Certifying the spin gap of a C₁₂H₈ dianion with three squares in the extended Hubbard model

The neutral parent is C₁₂H₈, with the SMILES C=CC1=C2C3=C(C=C3)C2=C1C=C. Its 12 carbons, numbered in that order, have one π orbital each, and the 14 bonds are 1–2–…–8, 9–10–11–12, 3–10, 4–9, 5–8 and 6–9. The Hamiltonian is H = −t Σ hᵢⱼ + U Σ nᵢ↑nᵢ↓ + V Σ (nᵢ − 1)(nⱼ − 1), where hᵢⱼ = Σσ (c†ᵢσ cⱼσ + h.c.) hops along a bond. Here t = 1, U = 3 and V = 1 on the bonds, so energies are in units of t.

For 14 π electrons in this finite lattice model, E(S) is the lowest energy with total spin S. Which spin lies lowest, and by how much?

Bounds are rounded outwards (lower ones down, upper ones up). Gaps and ratios come from the rounded numbers.

The Hückel levels are ±2.6952, ±1.9016, ±1.3226, ±1, ±0.5450 and ±0.2707, so 14 free electrons close a shell below a gap of 0.2743. Atom by atom, the frontier orbitals are (0.39, −0.11, −0.36, −0.16, 0.25, −0.25, −0.34, 0.34, 0.16, 0.36, 0.11, −0.39) at 0.2707 and (0.23, −0.13, −0.16, 0.38, −0.43, −0.43, 0.28, 0.28, 0.38, −0.16, −0.13, 0.23) at 0.5450. The table has the first four of the six possible spins.

S | multiplets | free electrons | E(S) ≤ (Lanczos vector)
0 | 169,884 | −14.93 | −5.642
1 | 283,140 | −14.65 | −5.450
2 | 141,570 | −13.38 | −4.513
3 | 30,030 | −11.52 | −3.176

The trial states suggest Δ = E(1) − E(0) ≈ 0.192, but a positive lower bound on Δ needs a lower bound on E(1) above −5.642. We minimize ⟨H⟩ over moments for which ⟨A†B⟩ is a positive semidefinite matrix, and verify the dual solution in interval arithmetic. The sector enters as ⟨A†Z⟩ = 0 for Z = Σnᵢ − 14 and the total Sᶻ − S and S⁺, which annihilate a multiplet's top state. Moments are averaged over the symmetry (1↔12, 2↔11, 3↔10, 4↔9, 5↔6, 7↔8). Rung 0 draws A and B from 1, cᵢσ, nᵢ, nᵢ↑nᵢ↓, cᵢ↑cᵢ↓ and the spins Sᵢ, and each later rung adds a family, all together with adjoints, spin-rotated images and i ↔ j.

rung | added | moments | seconds | E(0) ≥ | E(1) ≥ | Δ ≥ | Δ ≤
0 | – | 258 and 468 | 0.5 | −10.412 | −10.195 | −4.553 | 4.962
1 | nᵢ↓cᵢ↑ on the 12 atoms | 360 and 672 | 0.9 | −9.512 | −9.241 | −3.599 | 4.062
2 | c†ᵢσ cⱼσ′ and cᵢσ cⱼσ′ on the 14 bonds | 895 and 2094 | 13 | −7.350 | −6.939 | −1.297 | 1.900
3 | Sᶻᵢcⱼ↑ + S⁻ᵢcⱼ↓ on the 14 bonds | 1318 and 2940 | 20 | −7.015 | −6.713 | −1.071 | 1.565
4 | nᵢcⱼ↑ on the 14 bonds | 2019 and 4370 | 58 | −6.430 | −6.150 | −0.508 | 0.980

No rung proves Δ > 0: the last leaves 0.700 between the bounds on E(1), which is 3.6 times the expected gap. The differences of each rung's two lower bounds, 0.271, 0.411, 0.302 and 0.280 from rung 1 on, are only estimates. At rung 2, a rotation-invariant mixture with only ⟨S²⟩ ≥ 2 has 895 moments and gives E(1) ≥ −7.314, a loss of 0.375. Keeping Sᶻ = 1 but dropping the condition on S⁺ gives −6.940, a loss of 0.001.

Some uncertified moments at rung 4, beside the symmetry-averaged trial states', are:

moment | S = 0, optimum | S = 0, trial | S = 1, optimum | S = 1, trial
⟨Sᶻ₁⟩ | 0.000 | 0.000 | 0.145 | 0.152
⟨Sᶻ₂⟩ | 0.000 | 0.000 | 0.012 | −0.016
⟨Sᶻ₃⟩ | 0.000 | 0.000 | 0.061 | 0.070
⟨Sᶻ₄⟩ | 0.000 | 0.000 | 0.076 | 0.063
⟨Sᶻ₅⟩ | 0.000 | 0.000 | 0.100 | 0.140
⟨Sᶻ₇⟩ | 0.000 | 0.000 | 0.105 | 0.091
⟨h₁₂⟩ | 1.407 | 1.460 | 1.340 | 1.420
⟨h₂₃⟩ | 1.072 | 1.054 | 1.080 | 1.056
⟨h₃₄⟩ | 0.897 | 1.042 | 0.847 | 0.797
⟨h₃,₁₀⟩ | 0.763 | 0.627 | 0.806 | 0.873
⟨h₄₅⟩ | 0.999 | 1.143 | 0.941 | 0.972
⟨h₄₉⟩ | 0.734 | 0.506 | 0.766 | 0.843
⟨h₅₆⟩ | 0.561 | 0.260 | 0.662 | 0.684
⟨h₅₈⟩ | 1.021 | 1.213 | 0.937 | 0.836
electrons per orbital at −0.2707 | 1.812 | 1.887 | 1.703 | 1.874
electrons per orbital at 0.2707 | 1.396 | 1.830 | 1.172 | 1.045
electrons per orbital at 0.5450 | 0.659 | 0.178 | 0.875 | 1.006
electrons per orbital at 1.0000 | 0.210 | 0.147 | 0.358 | 0.140

For other values of V the first rungs give these lower bounds on Δ.

V | E(0) ≤ | E(1) ≤ | difference | rung 1 | rung 2
0 | −4.326 | −4.189 | 0.137 | −0.960 | −0.809
0.375 | −4.706 | −4.551 | 0.155 | −1.823 | −0.964
0.75 | −5.210 | −5.032 | 0.178 | −2.813 | −1.152
1.5 | −6.964 | −6.792 | 0.172 | −5.590 | −1.743
3 | −18.388 | −18.307 | 0.081 | −8.015 | −1.729